Choosing moments to bound the energy of a seven-site cluster with 13 bonds in the Hubbard model

The seven sites have one orbital each, and the 13 bonds are 1–2–3–4–5–6, 1–3, 1–4, 1–5, 1–6, 1–7, 2–4, 2–7 and 3–7. The Hamiltonian is H = −t Σ hᵢⱼ + U Σ nᵢ↑nᵢ↓, where hᵢⱼ = Σσ (c†ᵢσ cⱼσ + h.c.) hops along a bond. Here t = 1 and U = 4, so energies are in units of t.

E₀ is the lowest energy of this finite lattice model with five electrons. Which of 10 families of constraints raise a lower bound on it most cheaply?

Bounds are rounded outwards (lower ones down, upper ones up), and in the table of candidates, shares between 1.5% and 2% are rounded down. Unless stated otherwise, gaps and percentages come from the printed numbers.

The one-electron levels are −4.006, −1.354, −0.122, 1 (twice), 1.599 and 1.883, so five free electrons leave an open shell, with one in the orbital at −0.122, at a total of −10.84. With the interaction, the best determinant found gives E₀ ≤ −7.7839, and a Lanczos vector of spin 1/2 over 735 determinants gives E₀ ≤ −8.4852. Their difference, 0.7013, serves as the correlation energy.

A ground state chosen with total Sᶻ = ½ makes the matrix ⟨A†B⟩ positive semidefinite for A, B in any list of operators, and has ⟨A†(Σnᵢ − 5)⟩ = ⟨A†(Sᶻ − ½)⟩ = 0, so the least ⟨H⟩ under these conditions is a lower bound. The first list has 1, cᵢσ, nᵢ, nᵢ↑nᵢ↓, cᵢ↑cᵢ↓, the spins Sᵢ and their adjoints. Operators that lead to an impossible sector are set to annihilate the state. Averaging over the symmetry (2↔3) leaves 223 unknown moments, and the bound is −10.8425, which up to rounding is no better than dropping the interaction. No state has the optimal moments found. They make site 5 empty, single and double with probabilities p₀ = 0.147, p₁ = 0.853 and p₂ = 0.000, for which Cauchy–Schwarz limits √(⟨h₁₅⟩² + ⟨h₄₅⟩² + ⟨h₅₆⟩²) to √(8p₁)(√p₀ + √p₂) = 1.00, yet they have √(0.885² + 0.827² + 1.365²) = 1.82.

At site 5 the equations of motion are
  [c₅↑, H] = −c₁↑ − c₄↑ − c₆↑ + 4n₅↓c₅↑,
  [n₅↓c₅↑, H] = 4n₅↓c₅↑ − (n₅↓c₁↑ − S⁻₅c₁↓ + c†₁↓c₅↑c₅↓) − (n₅↓c₄↑ − S⁻₅c₄↓ + c†₄↓c₅↑c₅↓) − (n₅↓c₆↑ − S⁻₅c₆↓ + c†₆↓c₅↑c₅↓).
They suggest some of these 10 candidates, each taken together with adjoints, spin-rotated images and i ↔ j:
- Hubbard operators: nᵢ↓cᵢ↑ on the 7 sites
- spin-flip hops: c†ᵢ↑cⱼ↓ on the 13 bonds
- triplet pairs: cᵢ↑cⱼ↑ on the 13 bonds
- spin-dressed electrons: Sᶻᵢcⱼ↑ + S⁻ᵢcⱼ↓ on the 13 bonds
- pair-dressed holes: c†ⱼ↓cᵢ↑cᵢ↓ on the 13 bonds
- electron triples: cᵢ↑cᵢ↓cⱼ↑ on the 13 bonds
- assisted hops: Σσ (nᵢ,−σ − ½)c†ᵢσ cⱼσ on the 13 bonds
- distant spin dressings: Sᶻᵢcₖ↑ + S⁻ᵢcₖ↓ on the 8 pairs i, k two bonds apart
- two-site density matrices: ρ ⪰ 0 on the 13 bonds
- three-site density matrices: ρ ⪰ 0 on the 22 connected triples

Each round tries every candidate left. The table gives the share of the remaining gap that it closes, and in brackets the moments that it adds. Of those that close at least 2% and a third of the round's largest share, the best per added moment is kept. A row ends when its family is kept, and too large means over 3500 moments. We stop after six rounds. Figures for sets whose bounds aren't printed use unrounded values.

candidate | round 1 | round 2 | round 3 | round 4 | round 5 | round 6
Hubbard operators | 83% (94)
spin-flip hops | 10% (485) | 0% (447) | 1% (407) | 1% (302) | 1% (197) | 1% (197)
triplet pairs | 0% (193) | 0% (174) | <0.1% (174) | 0% (174) | 9% (87) | 1.9% (87)
spin-dressed electrons | 0% (596) | 67% (671) | 71% (1023)
pair-dressed holes | 47% (483) | 20% (611) | 21% (951) | 28% (1142)
electron triples | 0% (541) | 0% (501) | 0.1% (501) | 1% (447) | 30% (116) | 17% (116)
assisted hops | 39% (709) | 1% (645) | 7% (645) | 3% (529) | 9% (424) | 1% (424)
distant spin dressings | 0% (285) | 38% (347)
two-site density matrices | 37% (58) | 11% (0) | 7% (0) | 3% (0) | 17% (0)
three-site density matrices | 68% (2527) | 51% (2433) | 44% (2361) | too large | too large | too large

round | added | moments | largest block | seconds for the kept set | E₀ ≥ | gap/correlation energy
1 | Hubbard operators | 317 | 17 | 0.1 | −8.8783 | 56%
2 | distant spin dressings | 664 | 24 | 0.3 | −8.7299 | 35%
3 | spin-dressed electrons | 1687 | 43 | 3.3 | −8.5570 | 10%
4 | pair-dressed holes | 2829 | 62 | 12 | −8.5372 | 7.4%
5 | two-site density matrices | 2829 | 62 | 12 | −8.5285 | 6.2%
6 | electron triples | 2945 | 62 | 13 | −8.5213 | 5.1%

The spin-dressed electrons work together with the Hubbard operators: they raise the bound by under 0.001 in round 1, but by 0.265 in round 2. Once the Hubbard operators are in, the gain from three-site density matrices falls from 1.592 to 0.200. Leaving one family out of the final set multiplies its gap by 8.6 (Hubbard operators), 1.84 (distant spin dressings), 3.2 (spin-dressed electrons), 1.92 (pair-dressed holes), 1.00 (two-site density matrices) and 1.20 (electron triples).

Here are some uncertified moments of the optima found, beside the symmetry-averaged trial state's. Spin correlations are left out where the energy needn't fix them yet.

moment | round 1 | round 2 | round 6 | trial state
⟨n₁⟩ | 0.628 | 0.650 | 0.631 | 0.628
⟨n₂⟩ | 0.605 | 0.609 | 0.592 | 0.592
⟨n₄⟩ | 0.776 | 0.780 | 0.795 | 0.800
⟨n₅⟩ | 0.788 | 0.786 | 0.805 | 0.806
⟨n₆⟩ | 0.822 | 0.805 | 0.827 | 0.827
⟨n₁↑n₁↓⟩ | 0.051 | 0.049 | 0.059 | 0.061
⟨n₂↑n₂↓⟩ | 0.035 | 0.039 | 0.041 | 0.043
⟨n₄↑n₄↓⟩ | 0.037 | 0.045 | 0.051 | 0.053
⟨n₅↑n₅↓⟩ | 0.051 | 0.060 | 0.072 | 0.074
⟨n₆↑n₆↓⟩ | 0.038 | 0.047 | 0.061 | 0.063
⟨h₁₂⟩ | 0.618 | 0.608 | 0.583 | 0.584
⟨h₁₄⟩ | 0.579 | 0.527 | 0.579 | 0.579
⟨h₁₅⟩ | 0.824 | 0.836 | 0.914 | 0.924
⟨h₁₆⟩ | 0.900 | 0.908 | 0.894 | 0.894
⟨h₁₇⟩ | 0.642 | 0.655 | 0.601 | 0.595
⟨S₁·S₂⟩ | – | – | −0.037 | −0.037
⟨S₁·S₄⟩ | – | – | −0.046 | −0.046
⟨S₁·S₅⟩ | – | – | −0.109 | −0.110
⟨S₁·S₆⟩ | – | – | −0.110 | −0.107

The mean occupations per one-electron orbital, each rounded on its own, are:

level | round 1 | round 2 | round 6 | trial state
−4.006 | 1.971 | 1.954 | 1.933 | 1.933
−1.354 | 1.710 | 1.782 | 1.822 | 1.833
−0.122 | 1.021 | 0.985 | 0.990 | 0.984
1.000 | 0.128 | 0.102 | 0.086 | 0.083
1.599 | 0.031 | 0.029 | 0.032 | 0.030
1.883 | 0.012 | 0.046 | 0.050 | 0.053

With the multipliers checked in interval arithmetic, the families kept give −8.5213 ≤ E₀ ≤ −8.4852. For other values of U, here is the bracket with the first list and Hubbard operators, and the share of it that one more family closes. Families that would need 1800 moments or more in the original model are left out.

U | −8 | −2 | 1 | 2 | 8 | 16
E₀ ≤ | −21.639 | −12.815 | −10.071 | −9.434 | −7.393 | −6.475
E₀ ≥ | −22.925 | −13.075 | −10.124 | −9.597 | −8.074 | −7.315
spin-flip hops | <0.1% | 4% | 0% | 0% | 0% | 0%
triplet pairs | 0% | 0% | 0% | 0% | 0% | 0%
spin-dressed electrons | 13% | 33% | 60% | 64% | 69% | 67%
pair-dressed holes | 31% | 40% | 32% | 27% | 15% | 11%
electron triples | 0% | 0% | 0% | 0% | 0% | 0%
assisted hops | 2% | 2% | 0% | 0.2% | 4% | 9%
distant spin dressings | 9% | 26% | 38% | 38% | 40% | 43%
two-site density matrices | 14% | 15% | 6% | 6% | 19% | 23%